Bazley's bounds for two particles in a two-dimensional trap, with Lorentzian repulsion

Two particles in ℝ² have H = ½(p₁² + p₂² + r₁² + r₂²) + V in oscillator units, with V = 8/(4 + r²) at distance r. E is the lowest level with relative angular momentum 0 (as for bosons) and an unexcited centre of mass.

Bounds are rounded outwards (lower ones down, upper ones up). Gaps come from the printed numbers.

Write the state as f(r) times the free exp(−r²/4). On f, H = 2 + K + V, and means ⟨…⟩ have the weight r exp(−r²/2). Here Krᵏ = k rᵏ − k² rᵏ⁻², so Kr² = −4 + 2r² and Kr⁴ = −16r² + 4r⁴. ⟨Krᵏ⟩ = 0 gives ⟨r²⟩ = 2, ⟨r⁴⟩ = 8, ⟨r⁶⟩ = 48, ⟨r⁸⟩ = 384 and ⟨r¹⁰⟩ = 3840.

K has eigenfunctions f₀ = 1, f₁ = 1 − (1/2)r² and f₂ = 1 − r² + (1/8)r⁴, at 0, 2 and 4, and ⟨f₁²⟩ = ⟨1 − r² + (1/4)r⁴⟩ = 1 − 2 + 2 = 1 and ⟨f₂²⟩ = ⟨1 − 2r² + (5/4)r⁴ − (1/4)r⁶ + (1/64)r⁸⟩ = 1 − 4 + 10 − 12 + 6 = 1. If P projects on the first n, Schwarz's inequality gives Bazley's V ≥ P(PV⁻¹P)⁻¹P. K plus this smaller operator is an n × n matrix with all other levels untouched, so its levels are lower bounds. V⁻¹ = (4 + r²)/8 needs
⟨f₀|4 + r²|f₀⟩ = ⟨4 + r²⟩ = 4 + 2 = 6
⟨f₀|4 + r²|f₁⟩ = ⟨4 − r² − (1/2)r⁴⟩ = 4 − 2 − 4 = −2
⟨f₁|4 + r²|f₁⟩ = ⟨4 − 3r² + (1/4)r⁶⟩ = 4 − 6 + 12 = 10
⟨f₀|4 + r²|f₂⟩ = ⟨4 − 3r² − (1/2)r⁴ + (1/8)r⁶⟩ = 4 − 6 − 4 + 6 = 0
⟨f₁|4 + r²|f₂⟩ = ⟨4 − 5r² + r⁴ + (3/8)r⁶ − (1/16)r⁸⟩ = 4 − 10 + 8 + 18 − 24 = −4
⟨f₂|4 + r²|f₂⟩ = ⟨4 − 7r² + 3r⁴ + (1/4)r⁶ − (3/16)r⁸ + (1/64)r¹⁰⟩ = 14.
Normalized, V⁻¹ ≈ [[0.7500, −0.2500, 0], [−0.2500, 1.250, −0.5000], [0, −0.5000, 1.750]], which is inverted before rounding.
n = 1 gives the level 8/6 ≈ 1.333 < 2, so E − 2 ≥ 1.333.
For n = 2, inverting and adding K gives [[1.429, 0.286], [0.286, 2.857]], with lowest eigenvalue 2.143 − √(0.714² + 0.286²) ≈ 1.374 < 4, so E − 2 ≥ 1.373.
For n = 3, inverting and adding K gives [[1.442, 0.326, 0.093], [0.326, 2.977, 0.279], [0.093, 0.279, 4.651]], with lowest eigenvalue 1.375 < 6, so E − 2 ≥ 1.375.

Rayleigh–Ritz in the same functions gives upper bounds. Here are the bounds on E − 2, with gaps relative to V's shift of this level, about 1.38.
n | lower | upper | gap
1 | 1.333 | 1.446 | 8.2%
2 | 1.3735 | 1.3762 | 0.20%
4 | 1.375476 | 1.375536 | 0.0043%
8 | 1.37552940 | 1.37552985 | 3.3×10⁻⁵%
16 | 1.37552982222 | 1.37552982274 | 3.8×10⁻⁸%
Altogether 3.37552982222 ≤ E ≤ 3.37552982274.